A strict-correlation bound on the ground state of four electrons hopping on 9 sites in a row

A finite lattice model has four spin-polarized electrons, at most one per site. The sites are at A 0, B 1, C 2, D 3, E 4, F 5, G 6, H 7, J 8. The Coulomb pair energy 120/r is rounded to w = 120, 60, 40, 30, 24, 20, 17, 15 at distances r = 1, 2, 3, 4, 5, 6, 7, 8. A trap 24r² around E gives the rounded site energies v = A 384, B 216, C 96, D 24, E 0, F 24, G 96, H 216, J 384. With n_i counting the particles on site i, the Hamiltonian is Ĥ = T + Σ v_i n_i + W, where W is the total repulsion and T hops with amplitude −t = −5 along the bonds AB, BC, CD, DE, EF, FG, GH, HJ. E₀ is its lowest eigenvalue.

Bounds are rounded outwards (lower ones down, upper ones up). Gaps come from the printed numbers.

The pair energies are
    B   C   D   E   F   G   H   J
A 120  60  40  30  24  20  17  15
B     120  60  40  30  24  20  17
C         120  60  40  30  24  20
D             120  60  40  30  24
E                 120  60  40  30
F                     120  60  40
G                         120  60
H                             120

Upper bounds. Without hopping, a best configuration (list of occupied sites) is CDEG, with repulsion 120 + 60 + 30 + 120 + 40 + 60 = 430 and site energy 216, so E₀ ≤ 646. A trial vector from diagonalizing 126 states gives E₀ ≤ 638.934, with ⟨n⟩ = A 9×10⁻⁶, B 0.01, C 0.97, D 0.68, E 0.67, F 0.68, G 0.97, H 0.01, J 9×10⁻⁶ (rounding makes them total 3.99). Gaps are relative to the 7.066 that hopping gains.

Lower bounds. For any potential u, Ĥ = (T + Σ (v_i + u_i) n_i) + (W − Σ u_i n_i). The first part describes free fermions, and is at least the sum of its lowest filled levels, which are rounded down here. The second is classical, and is at least its minimum over the 126 configurations.
1. Take u = 0. The filled levels sum to −1.947 + 23.653 + 25.597 + 96.137 = 143.440. The classical minimum is 199, at ACFJ (tied with ADGJ). So E₀ ≥ 342.440 (gap 4196%).
2. Take u = −v, which leaves bare hopping. The filled levels sum to −9.511 − 8.091 − 5.878 − 3.091 = −26.571. The classical minimum is 430 + 216 = 646, at CDEG (tied with CEFG). So E₀ ≥ 619.429 (gap 276%).
3. Take the mean field of the trial occupations, Σ_{j≠i} w_ij ⟨n_j⟩, rounded and shifted: u = (0, 85, 37, 134, 137, 134, 37, 85, 0). The filled levels sum to 131.431 + 131.894 + 135.446 + 158.956 = 557.727. The classical minimum is 260 − 438 = −178, at BDFH. So E₀ ≥ 379.727 (gap 3668%).
4. Maximize over u, which is Kohn–Sham theory with the strictly correlated functional, and round: u = (0, 36, 122, 208, 228, 208, 122, 36, 0). The filled levels sum to 215.346 + 215.767 + 223.807 + 233.483 = 888.403. The classical minimum is 394 − 644 = −250, at ADEF (tied with BDEF, BDEG, CDEG, CDFG, CEFG, CEFH, DEFH and DEFJ). So E₀ ≥ 638.403 (gap 7.5%).

Before u is rounded, mixtures of the free ground states and of the classical minima share one density, A ≈0, B 0.02, C 0.96, D 0.68, E 0.68, F 0.68, G 0.96, H 0.02, J ≈0 (uncertified). The determinant of the filled levels is itself a trial state, with energy at most 639.5. The gap of 0.531 has two sources: the trial vector lies 0.219 above step 4's sum of levels and 0.312 above its classical minimum. Eight of the vector's likeliest configurations are
configuration | repulsion W | Σu | W − Σu above its minimum | probability
CDFG | 120 + 40 + 30 + 60 + 40 + 120 = 410 | 660 | 0 | 0.318
CDEG | 120 + 60 + 30 + 120 + 40 + 60 = 430 | 680 | 0 | 0.316
CEFG | 60 + 40 + 30 + 120 + 60 + 120 = 430 | 680 | 0 | 0.316
CDEF | 120 + 60 + 40 + 120 + 60 + 120 = 520 | 766 | 4 | 0.013
DEFG | 120 + 60 + 40 + 120 + 60 + 120 = 520 | 766 | 4 | 0.013
BDEG | 60 + 40 + 24 + 120 + 40 + 60 = 344 | 594 | 0 | 0.0063
CEFH | 60 + 40 + 24 + 120 + 40 + 60 = 344 | 594 | 0 | 0.0063
BDFG | 60 + 30 + 24 + 60 + 40 + 120 = 334 | 574 | 10 | 0.0039

Changing the hopping, with u optimized anew and each gap relative to that hopping's gain:
t | E₀ ≥, with u = 0 | E₀ ≥, best u | E₀ ≤ | gap
2 | 342.9 | 644.108 | 644.207 | 5.5%
5 | 342.4 | 638.403 | 638.934 | 7.5%
8 | 341.5 | 631.31 | 632.55 | 9.2%
20 | 333.7 | 593.39 | 600.26 | 15%
80 | 185.6 | 341.97 | 364.31 | 7.9%
200 | −342.4 | −255.20 | −219.51 | 4.1%